Seven impenetrable particles of unequal masses

Point particles of masses 1, 1, 4, 1, 4, 4 and 4 keep that order in a hard box of length 1. H = −Σ(1/mᵢ)∂ᵢ², and ψ vanishes at every contact, so this is a billiard in a 7-simplex. Bound its ground energy E, in units of π².

Bounds are rounded outwards (lower ones down, upper ones up). Percentages come from the printed bounds.

Equal masses m are free fermions with E = 140/m, and adding mass lowers E, so 35 ≤ E ≤ 140.

Let s₀, …, s₇ be the gaps. Their product φ is positive, and its local energy Hφ/φ, whose minimum is a lower bound (Barta), is 2/(s₀s₁) + 2/(s₁s₂) + 1/(2s₂s₃) + 2/(s₃s₄) + 1/(2s₄s₅) + 1/(2s₅s₆) + 1/(2s₆s₇). Apply AM–GM with the weights (8, 7, 2, 8, 3, 4, 5)/37. The resulting monomial is least at s = (8, 15, 9, 10, 11, 7, 9, 5)/74, so π²E ≥ 8×37³/(5⁵·7¹⁴·8²⁶·9¹⁸·10¹⁰·11¹¹·12³·15¹⁵·16⁴·20⁵)^(1/37), or E ≥ 44.68.

Dropping the kinetic energy of every (k + 1)-th particle turns it into a wall that may stand anywhere. A block between walls costs e/length², and by Hölder the blocks together cost at least (Σ∛e)³. Unequal blocks are triangles and tetrahedra, certified by finite elements. Their e and all cube roots are rounded down.

k | frozen particles | blocks' masses and e | cost
1 | 1, 3, 5, 7 | (1) 1; (1) 1; (4) 1/4 | (1 + 1 + 0.629)³ ≥ 18.17
1 | 2, 4, 6 | (1) 1; (4) 1/4; (4) 1/4; (4) 1/4 | (1 + 0.629 + 0.629 + 0.629)³ ≥ 24.06
2 | 1, 4, 7 | (1, 4) 2.812; (4, 4) 5/4 | (1.411 + 1.077)³ ≥ 15.40
2 | 2, 5 | (1) 1; (4, 1) 2.812; (4, 4) 5/4 | (1 + 1.411 + 1.077)³ ≥ 42.43
2 | 3, 6 | (1, 1) 5; (1, 4) 2.812; (4) 1/4 | (1.709 + 1.411 + 0.629)³ ≥ 52.69
3 | 1, 5 | (1, 4, 1) 10.34; (4, 4) 5/4 | (2.178 + 1.077)³ ≥ 34.48
3 | 2, 6 | (1) 1; (4, 1, 4) 6.027; (4) 1/4 | (1 + 1.819 + 0.629)³ ≥ 40.99
3 | 3, 7 | (1, 1) 5; (1, 4, 4) 6.327 | (1.709 + 1.849)³ ≥ 45.04
3 | 4 | (1, 1, 4) 9.474; (4, 4, 4) 7/2 | (2.115 + 1.518)³ ≥ 47.95

Each particle moves in k of its k + 1 rows, so E ≥ 18.17 + 24.06 ≥ 42.23, E ≥ (15.40 + 42.43 + 52.69)/2 ≥ 55.26 and E ≥ (34.48 + 40.99 + 45.04 + 47.95)/3 ≥ 56.15. From above, try Πsᵃ, with a power a for each gap.

gap | adjacent Σ1/m | a | Σ(1/m)/(2a − 1) | mean s
s₀ | 1 | 3/2 | 1/2 | 4/30.5 = 0.131
s₁ | 1 + 1 = 2 | 7/4 | 4/5 | 4.5/30.5 = 0.148
s₂ | 1 + 1/4 = 5/4 | 3/2 | 5/8 | 4/30.5 = 0.131
s₃ | 1/4 + 1 = 5/4 | 3/2 | 5/8 | 4/30.5 = 0.131
s₄ | 1 + 1/4 = 5/4 | 3/2 | 5/8 | 4/30.5 = 0.131
s₅ | 1/4 + 1/4 = 1/2 | 5/4 | 1/3 | 3.5/30.5 = 0.115
s₆ | 1/4 + 1/4 = 1/2 | 5/4 | 1/3 | 3.5/30.5 = 0.115
s₇ | 1/4 | 1 | 1/4 | 3/30.5 = 0.098

With Σ(2a + 1) = 30.5 and the fourth column's sum, Dirichlet's integral gives π²E ≤ 29.5×28.5×(491/120)/4. A polynomial factor improves on it:

degree | terms | E ≤ | excess over 56.15 | time
0 | 1 | 87.14 | 55% | 5 ms
1 | 8 | 84.27 | 50% | 6 ms
2 | 36 | 78.61 | 40% | 9 ms
3 | 120 | 76.32 | 36% | 30 ms

So 56.15 ≤ E ≤ 76.32, where the lower bound is that of k = 3. The last trial state has the mean gaps (0.130, 0.163, 0.140, 0.138, 0.137, 0.104, 0.104, 0.084).